Order of two Bloch levels at k = (0, 0, 1) in a body-centred tetragonal lattice with space group I4̄m2

A particle in the infinite continuum has H = −∇² + V, with

V = 0.8 C₁ + 0.6 C₂ − 0.5 C₃
C₁ = cos 2z
C₂ = cos x sin z − cos y sin z
C₃ = cos x cos 3z + cos y cos 3z

The coordinates are the phases bᵢ·r of the conventional cell's reciprocal basis, so ∇² = ∂x² + ∂y² + 0.25∂z², with energies in units of ħ²b₁²/2m. Reciprocal vectors G = (h, j, l) have integer entries with h + j + l even, and |G|² = h² + j² + 0.25l².

At Bloch vector k = (0, 0, 1), sector A is even under (x, y, z) → (−x, y, z) and (−y, −x, −z). Sector B is even under (−x, y, z), and odd under (−y, x, −z). Bound their lowest levels, E_A and E_B, and Δ = E_B − E_A.

Bounds are rounded outwards (lower ones down, upper ones up). Percentages and bounds on Δ come from the printed numbers.

Term by term V ≥ −(0.8×1 + 0.6×2 + 0.5×2) = −3, and subdividing the cell proves V ≥ v = −2.01.

Sector A has symmetrized waves of kinetic energy 0.25, 1, 2, …, of which nine are needed.

function | kinetic energy t | mean square
f₁ = cos z | 0.25 | 1/2
f₂ = cos x + cos y | 1 | 1
f₃ = cos x cos 2z + cos y cos 2z | 2 | 1/2
f₄ = cos x sin 2z − cos y sin 2z | 2 | 1/2
f₅ = cos 3z | 2.25 | 1/2
f₆ = cos x cos 4z + cos y cos 4z | 5 | 1/2
f₇ = cos x sin 4z − cos y sin 4z | 5 | 1/2
f₈ = cos 5z | 6.25 | 1/2
f₉ = cos x cos 6z + cos y cos 6z | 10 | 1/2

C₁f₁ = (1/2) f₁ + (1/2) f₅
C₂f₁ = (1/2) f₄
C₃f₁ = (1/2) f₃ + (1/2) f₆
Vf₁ = 0.4 f₁ − 0.25 f₃ + 0.3 f₄ + 0.4 f₅ − 0.25 f₆
C₁f₅ = (1/2) f₁ + (1/2) f₈
C₂f₅ = −(1/2) f₄ + (1/2) f₇
C₃f₅ = (1/2) f₂ + (1/2) f₉
Vf₅ = 0.4 f₁ − 0.25 f₂ − 0.3 f₄ + 0.3 f₇ + 0.4 f₈ − 0.25 f₉

So f₁ has energy θ = 0.25 + 0.4 = 0.65, and squared couplings (after normalization) w₃ = 0.25² = 0.0625, w₄ = 0.3² = 0.09, w₅ = 0.4² = 0.16 and w₆ = 0.25² = 0.0625. Orthogonal to f₁ and f₅, H ≥ t + v ≥ 1 − 2.01 = −1.01. So E = −1.06 is a lower bound if the Schur complement of H − E on f₁ and f₅ is nonnegative. Each other function lowers that by at most the product of its couplings over t + v − E, which leaves 1/2 × [[a, b], [b, c]], with
a = 1.71 − 0.1525/1.05 − 0.0625/4.05 ≥ 1.549
c = 3.31 − 0.125/0.05 − 0.09/1.05 − 0.09/4.05 − 0.16/5.3 − 0.0625/9.05 ≥ 0.664
|b| = |0.4 + 0.09/1.05| ≤ 0.486
As a > 0 and ac ≥ b², E_A ≥ −1.06. From above, f₁ + u f₅ has energy (0.65 + 0.8 u + 2.25 u²)/(1 + u²), and u = −0.24 gives E_A ≤ 0.56.

Sector B starts at t = 0.25, 1, 2, …, of which nine are needed.

function | t | mean square
g₁ = sin z | 0.25 | 1/2
g₂ = cos x − cos y | 1 | 1
g₃ = cos x cos 2z − cos y cos 2z | 2 | 1/2
g₄ = cos x sin 2z + cos y sin 2z | 2 | 1/2
g₅ = cos x cos y sin z | 2.25 | 1/8
g₆ = sin 3z | 2.25 | 1/2
g₇ = cos 2x sin z + cos 2y sin z | 4.25 | 1/2
g₈ = cos x sin 4z + cos y sin 4z | 5 | 1/2
g₉ = cos 2x cos 3z − cos 2y cos 3z | 6.25 | 1/2

C₁g₁ = −(1/2) g₁ + (1/2) g₆
C₂g₁ = (1/2) g₂ − (1/2) g₃
C₃g₁ = −(1/2) g₄ + (1/2) g₈
Vg₁ = −0.4 g₁ + 0.3 g₂ − 0.3 g₃ + 0.25 g₄ + 0.4 g₆ − 0.25 g₈
C₁g₂ = g₃
C₂g₂ = g₁ − 2 g₅ + (1/2) g₇
C₃g₂ = (1/2) g₉
Vg₂ = 0.6 g₁ + 0.8 g₃ − 1.2 g₅ + 0.3 g₇ − 0.25 g₉

Here θ = 0.25 − 0.4 = −0.15, and w₂ = 0.3²×2 = 0.18, w₃ = 0.3² = 0.09, w₄ = 0.25² = 0.0625, w₆ = 0.4² = 0.16 and w₈ = 0.25² = 0.0625. Keeping g₁ and g₂, with E = −0.83 below 2 − 2.01:
a = 0.68 − 0.1525/0.82 − 0.16/1.07 − 0.0625/3.82 ≥ 0.328
c = 3.66 − 0.64/0.82 − 0.36/1.07 − 0.09/3.07 − 0.0625/5.07 ≥ 2.501
|b| = |0.6 + 0.24/0.82| ≤ 0.893
As a > 0 and ac ≥ b², E_B ≥ −0.83. From above, g₁ + u g₂ has energy (−0.15 + 1.2 u + 2 u²)/(1 + 2 u²), and u = −0.23 gives E_B ≤ −0.28.

So far −1.39 ≤ Δ ≤ 0.78, which leaves the order open. Now let P project on a sector's n functions of least kinetic energy, listed above or not. Ritz's upper bound ignores the rest. Schur's lower bound keeps the couplings to them, but lowers V to −2.01 among them. Aronszajn's lowers W = V + 2.01 ≥ 0 to WP(PWP)⁻¹PW, and also bounds the second level, which Temple's inequality needs.

sector | n | Ritz (upper) | Schur | Aronszajn | Temple | (upper − best lower)/splitting | time
A | 1 | 0.65 | −1.02 | −1.02 | no bound | 198% | 8 ms
A | 4 | 0.52 | −0.21 | −0.09 | no bound | 72% | 11 ms
A | 9 | 0.354 | 0.325 | 0.327 | 0.073 | 3.2% | 9 ms
A | 22 | 0.3365 | 0.3349 | 0.3349 | 0.3051 | 0.19% | 11 ms
A | 49 | 0.335247 | 0.335229 | 0.335229 | 0.334584 | 0.0021% | 15 ms
B | 1 | −0.15 | −1.23 | −1.10 | no bound | 112% | 5 ms
B | 4 | −0.40 | −0.69 | −0.62 | −1.03 | 26% | 5 ms
B | 9 | −0.493 | −0.519 | −0.517 | −0.572 | 2.8% | 5 ms
B | 22 | −0.50953 | −0.51009 | −0.51008 | −0.51357 | 0.065% | 6 ms
B | 49 | −0.5099933 | −0.5099946 | −0.5099946 | −0.5100110 | 0.00015% | 9 ms

Hence −0.8452416 ≤ Δ ≤ −0.8452223, and B is lower. Among all the levels at this k (uncertified), E_A is band 2 and E_B is band 1.

First-order perturbation theory gives Δ = −0.8. Second order gives 0.65 − 0.1525/1.75 − 0.16/2 − 0.0625/4.75 ≈ 0.470 for A, which is provably too high, by about 16% of |Δ|. For B it gives −0.15 − 0.18/0.75 − 0.1525/1.75 − 0.16/2 − 0.0625/4.75 ≈ −0.570, which is provably too low, by about 7.1% of |Δ|.

Against E_A ≈ 0.33523 (from a more precise calculation), at n = 9 the Ritz value, 0.35366, is 0.01843 too high and the Schur bound, 0.32535, is 0.00988 too low. The omitted part of the state has mean kinetic energy 5.8 and mean potential −0.3 (uncertified), where the bound assumes −2.01. Giving every omitted function the least of their kinetic energies, 5, makes the Schur bound 0.31603, which multiplies its error by 1.9. Using the floor −3 instead makes the Schur bound 0.31170, which multiplies its error by 2.4.